Weighted cluster bounds for the attractive Hubbard model on the chain at n = 4/5

Spin-½ electrons move on an infinite one-dimensional lattice. The bonds are j–(j+1). Each site has two bonds.

  H = −Σ_bonds t T_ij + Σ_sites U d_i,

with T_ij = Σ_σ (c†_iσ c_jσ + h.c.), n_i = n_i↑ + n_i↓ and d_i = n_i↑ n_i↓. Here t = 1 and U = −4. There are n = 4/5 electrons per site, and e is the ground-state energy per site. How well do clusters of 2 to 8 sites, and stars, bound e from below?

Bounds are rounded outwards (lower ones down, upper ones up), and levels are rounded down unless marked “about”. Unless stated otherwise, gaps and percentages come from the printed numbers.

Single bonds. Sharing each site's terms equally among its bonds writes H as a sum of two-site operators h.
  1 per cell: h = −T_12 − 2(d_1 + d_2). Its covalent and even ionic singlets form [[0, −2], [−2, −2]]. With N = 0 to 4 electrons the lowest levels are 0, −1, −1 − √5 ≥ −3.2361, −3 and −4.
A bond holds N = 8/5 on average, and the cheapest mixture has N = 0 and 2, with weights 1/5 and 4/5, so e ≥ 1/5 × (0) + 4/5 × (−3.2361) ≥ −2.5889.

Stars. Give each site its own terms, with μ = −2.1, and half of each of its bonds. Its neighbours then enter through a single orbital 2, with hopping ½√(Σt²).
  Σt² = 2 × 1², so h = −√0.5 T_12 − 4 d_1 + 2.1 n_1, with lowest levels 0, 1.05 − 0.05√641 ≥ −0.2159, −0.6427, 1.15 − 0.05√561 ≥ −0.0343 and 0.2 for N = 0 to 4.
So e ≥ −0.6427 − 2.1 × 0.8 = −2.3227.

Upper bounds come from trial states. Uncorrelated sites, filled at random so as to minimize just the on-site terms, have energy −1.6. A BCS state (on-site pair amplitudes up to 0.38) gives e ≤ −2.0474. Matrix-product states of bond dimension 16, 40 and 100 give e ≤ −2.1386, −2.1403 and −2.1404. A gap is the distance from a lower bound to −2.1404, relative to the energy −1.6 + 2.1404 = 0.5404 gained over the uncorrelated sites.

Anderson's clusters. Averaging a ground state over the lattice's symmetries keeps its energy and gives equivalent terms equal means. So if a cluster operator h has the same total coefficient, for each type of term, as one cell of H − μ Σ n_i, then e − 0.8μ = ⟨h⟩, which is at least the lowest level λ of h over all sectors of particle number and Sᶻ. Each bound has its own best μ, and a cluster's means refer to a mixture of the lowest states of h with the right density. The table gives the lower bound on e when each total is shared equally, and when the shares are optimized.
row | sites | bonds | largest sector | equal weights | optimized | gap | seconds
(a) | 0 1 2 | 2 | 9 | −2.3932 | −2.3024 | 30% | <0.1
(b) | 0 1 2 3 | 3 | 36 | −2.2963 | −2.2139 | 14% | <0.1
(c) | 0 1 2 3 4 | 4 | 100 | −2.2989 | −2.1958 | 10% | 0.2
(d) | 0 1 2 3 4 5 | 5 | 400 | −2.2436 | −2.1679 | 5.1% | 0.3
(e) | 0 1 2 3 4 5 6 | 6 | 1225 | −2.2353 | −2.1611 | 3.8% | 1
(f) | 0 1 2 3 4 5 6 7 | 7 | 4900 | −2.2221 | −2.1549 | 2.7% | 9
With equal weights (c) loses to some smaller cluster. Optimized, (b) with 4 sites beats every equal-weight row.

Number the sites as listed, from 1. Row (a) has bonds 12 23. Its optimized weights, at μ = −2.19, round to
  h = −(T_12 + T_23)/2 − 0.75(d_1 + d_3)/2 − 3.25 d_2 + 0.41(n_1 + n_3)/2 + 1.78 n_2.
With 0, 1, 2, … electrons the lowest levels are about 0.00, −0.07, −0.551, −0.44, −0.549, 0.24, 0.38. The proved minimum gives e ≥ −0.5508 − 2.19 × 0.8 = −2.3028. A separate certificate, not shown, has less rounded coefficients, and its own minimum over all particle numbers gives −2.3024.

Row (c) has bonds 12 23 34 45. Its optimized weights, at μ = −2.44, round to
  h = −0.28(T_12 + T_45)/2 − 0.72(T_23 + T_34)/2 − 0.14(d_1 + d_5)/2 − 2.16(d_2 + d_4)/2 − 1.7 d_3 + 0.14(n_1 + n_5)/2 + 1.29(n_2 + n_4)/2 + 1.01 n_3.
The levels are about 0.00, 0.02, −0.226, −0.199, −0.244, −0.18, −0.17, 0.06, 0.12, 0.78, 0.88. The proved minimum gives e ≥ −0.2443 − 2.44 × 0.8 = −2.1963. A separate certificate with less rounded coefficients gives −2.1958.

Row (d) has bonds 12 23 34 45 56. Its optimized weights, at μ = −2.33, round to
  h = −0.19(T_12 + T_56)/2 − 0.49(T_23 + T_45)/2 − 0.32 T_34 − 1.48(d_2 + d_5)/2 − 2.52(d_3 + d_4)/2 + 0.03(n_1 + n_6)/2 + 0.85(n_2 + n_5)/2 + 1.45(n_3 + n_4)/2.
The levels are about 0.00, −0.02, −0.23, −0.25, −0.305, −0.300, −0.302, −0.24, −0.20, 0.02, 0.07, 0.59, 0.66. The proved minimum gives e ≥ −0.3054 − 2.33 × 0.8 = −2.1694. A separate certificate with less rounded coefficients gives −2.1679.

Row (e) has bonds 12 23 34 45 56 67. In its certificate, at μ = −2.377, h is the sum over rows of the coefficient times the average of the operators.
operators | equal share | mean at equal shares (uncertified) | optimized coefficient, rounded
T_ij, total −1:
  T_12, T_67 | 1/3 | 1.17 | −0.118
  T_23, T_56 | 1/3 | 0.95 | −0.352
  T_34, T_45 | 1/3 | 1.00 | −0.53
d_i, total −4:
  d_1, d_7 | 2/7 | 0.20 | −0.013
  d_2, d_6 | 2/7 | 0.44 | −0.926
  d_3, d_5 | 2/7 | 0.21 | −1.897
  d_4 | 1/7 | 0.41 | −1.164
n_i, total 2.377:
  n_1, n_7 | 2/7 | 0.54 | 0.035
  n_2, n_6 | 2/7 | 1.10 | 0.552
  n_3, n_5 | 2/7 | 0.63 | 1.111
  n_4 | 1/7 | 1.04 | 0.679
The levels are about 0.00, −0.001, −0.20, −0.20, −0.260, −0.253, −0.259, −0.233, −0.219, −0.12, −0.09, 0.17, 0.21, 0.70, 0.75. The proved minimum gives e ≥ −0.2601 − 2.377 × 0.8 = −2.1617. A separate certificate with less rounded coefficients gives −2.1611. Equal weights let ⟨n_2⟩ exceed ⟨n_1⟩ by 0.56, and the optimum brings both to about 0.80.

Reweighting (e) gains 0.0742, or 78% of its gap at equal weights. By the unrounded bounds of separate runs, reweighting only n_i gives 19% of that gain, only d_i gives 15% and only T_ij gives 5%. Reweighting all but n_i gives 18%, all but d_i gives 25% and all but T_ij gives 49%.

The gap 0.0207 of (e) splits among the terms of H by the difference of their uncertified means:
term | coefficient per site | mean in the bound | in the best trial state | part of the gap
T_ij | −1 | 0.9686 | 0.9201 | 0.049
d_i | −4 | 0.2981 | 0.3051 | −0.028

Result: −2.1549 ≤ e ≤ −2.1404, a gap of 2.7%. The lower bound comes from row (f), by a separate certificate that is not shown. The best mean-field energy found, −2.0474, is too high by 0.0930 to 0.1075.